Enclosing the natural occupation numbers of triplet OCl⁺

OCl⁺ has a bond of 1.48 Å, with z pointing from O to Cl. Ĥ is the Coulomb Hamiltonian of 12 electrons (12 more are frozen) in 8 orbitals: 5σ² 6σ² 7σ² 2π⁴ 3π² of Hartree–Fock (ROHF) in cc-pVTZ, and the virtual combination closest to the STO-3G space. Its rounded integrals define a finite-basis problem, not the continuum one. Energies are in mEh, with totals counted from E(ROHF) = −533.904 Eh. The spin-averaged Fock levels are 5σ −1867 (68% on O), 6σ −1383 (63% on Cl), 7σ −1052 (58% on O), 2π −963 (73% on Cl), 3π −616 (72% on O) and 8σ −18 (63% on Cl). Percentages are uncertified weights of orbitals on atoms and, below, of vectors in excitations i → a of the ROHF determinant (only the largest are listed).

ψ is the lowest of 96 ³A₂ states (in C₂v), and n₁ ≥ … ≥ n₈ are the eigenvalues of its spin-summed one-electron density matrix. Given sharp floors L under its energy and β under the next level, bound them from the energies E and occupations of trial states φ: Ritz vectors in the Hartree–Fock determinant's Krylov spaces. Bounds are rounded outwards. Widths are taken from the printed bounds; other table entries, intermediate steps and diagnostics use unrounded values.

The margin (±) from Weyl's inequality is rounded up.

The second ³A₂ level (95% 2π → 3π), rounded down, is β = 102. A verified Cholesky factorization of Ĥ − β plus a rank-one term proves that only ψ lies below it (this step needs the whole matrix, and is not timed below). A converged Temple bound gives L ≈ −77.236. By Eckart, the angle between φ and ψ has sin²θ ≤ (E − L)/(β − L). Half of any orbital's occupation is a probability, sin²α, and no measurement separates two states by more than their angle, so α moves by at most θ. By min–max this holds for each n_k.

Krylov 4 lies 2.9582 above L, so θ ≤ arcsin √(2.9582/179.236) ≈ 0.1289. Its n₈ = 0.0528 has α = 0.1633, so ψ's lies between 2 sin²(0.1633 − θ) and 2 sin²(0.1633 + θ), in [0.002, 0.166]. Its n₅ = 1.9542 has α = 1.4188, so ψ's lies between 2 sin²(1.4188 − θ) and 2 sin²(1.4188 + θ), in [1.846, 1.999]. Weyl's inequality with the trace distance gives only n₈ = 0.0528 ± 0.257, which does not even prove it positive. The last column divides by the uncertified true n₈ = 0.0487.
φ | dimension | ms to find φ | E − L | θ ≤ | true θ (uncertified) | n₅ of φ | of ψ | n₈ of φ | of ψ | width/n₈
ROHF | 1 | <0.1 | 77.2 | 0.717 | 0.28 | 2 | [1.138, 2] | 0 | [0, 0.862] | 18
Krylov 2 | 2 | 0.2 | 15.2 | 0.296 | 0.17 | 1.9649 | [1.655, 2] | 0.0413 | [0, 0.363] | 7.5
Krylov 4 | 4 | 0.2 | 2.96 | 0.129 | 0.093 | 1.9542 | [1.846, 1.999] | 0.0528 | [0.002, 0.166] | 3.4
Krylov 6 | 6 | 0.3 | 0.389 | 0.0466 | 0.026 | 1.9585 | [1.927, 1.981] | 0.0481 | [0.023, 0.081] | 1.2
Krylov 8 | 8 | 0.4 | 0.0300 | 0.0130 | 0.0072 | 1.9578 | [1.950, 1.965] | 0.0484 | [0.040, 0.057] | 0.35
Krylov 12 | 12 | 0.5 | 4.84×10⁻⁵ | 0.000520 | 0.00022 | 1.9576 | [1.95734, 1.95795] | 0.0486 | [0.04832, 0.04897] | 0.013

With Krylov 12's θ ≤ 0.000520:
occupation | φ's natural orbital | in φ | α | in ψ
n₁ | 74% 5σ | 1.99883 | 1.54658 | [1.99877, 1.99888]
n₂ | 84% 6σ | 1.99673 | 1.53035 | [1.99664, 1.99682]
n₃, n₄ | 99% 2π | 1.96256 | 1.43354 | [1.96227, 1.96284]
n₅ | 88% 7σ | 1.95765 | 1.42475 | [1.95734, 1.95795]
n₆, n₇ | 99% 3π | 1.03652 | 0.80366 | [1.0354, 1.0376]
n₈ | 100% 8σ | 0.04865 | 0.15660 | [0.04832, 0.04897]

Between 0.02 and 1.98, a common rule for choosing active orbitals, lie n₃ to n₈, and provably no others. Lowering L by 0.1 would widen n₈ to [0.035, 0.065], by 1 to [0.013, 0.105] and by 10 to [0, 0.288].

Varying O–Cl, with new orbitals, Krylov 12 gives:
O–Cl | E − L | β − L | θ ≤ | n₅ of φ | of ψ | n₈ of φ | of ψ
1.48 Å | 4.84×10⁻⁵ | 179 | 0.000520 | 1.9576 (7σ) | [1.95734, 1.95795] | 0.0486 (8σ) | [0.04832, 0.04897]
1.70 Å | 0.000738 | 127 | 0.00241 | 1.9194 (7σ) | [1.9175, 1.9214] | 0.0888 (8σ) | [0.0868, 0.0909]
2.00 Å | 0.0333 | 70 | 0.0219 | 1.8585 (7σ) | [1.835, 1.881] | 0.1535 (8σ) | [0.131, 0.178]
2.40 Å | 0.428 | 24 | 0.135 | 1.7910 (7σ) | [1.599, 1.926] | 0.2359 (8σ) | [0.091, 0.436]

So n₈ rises at each step up to 2.00 Å.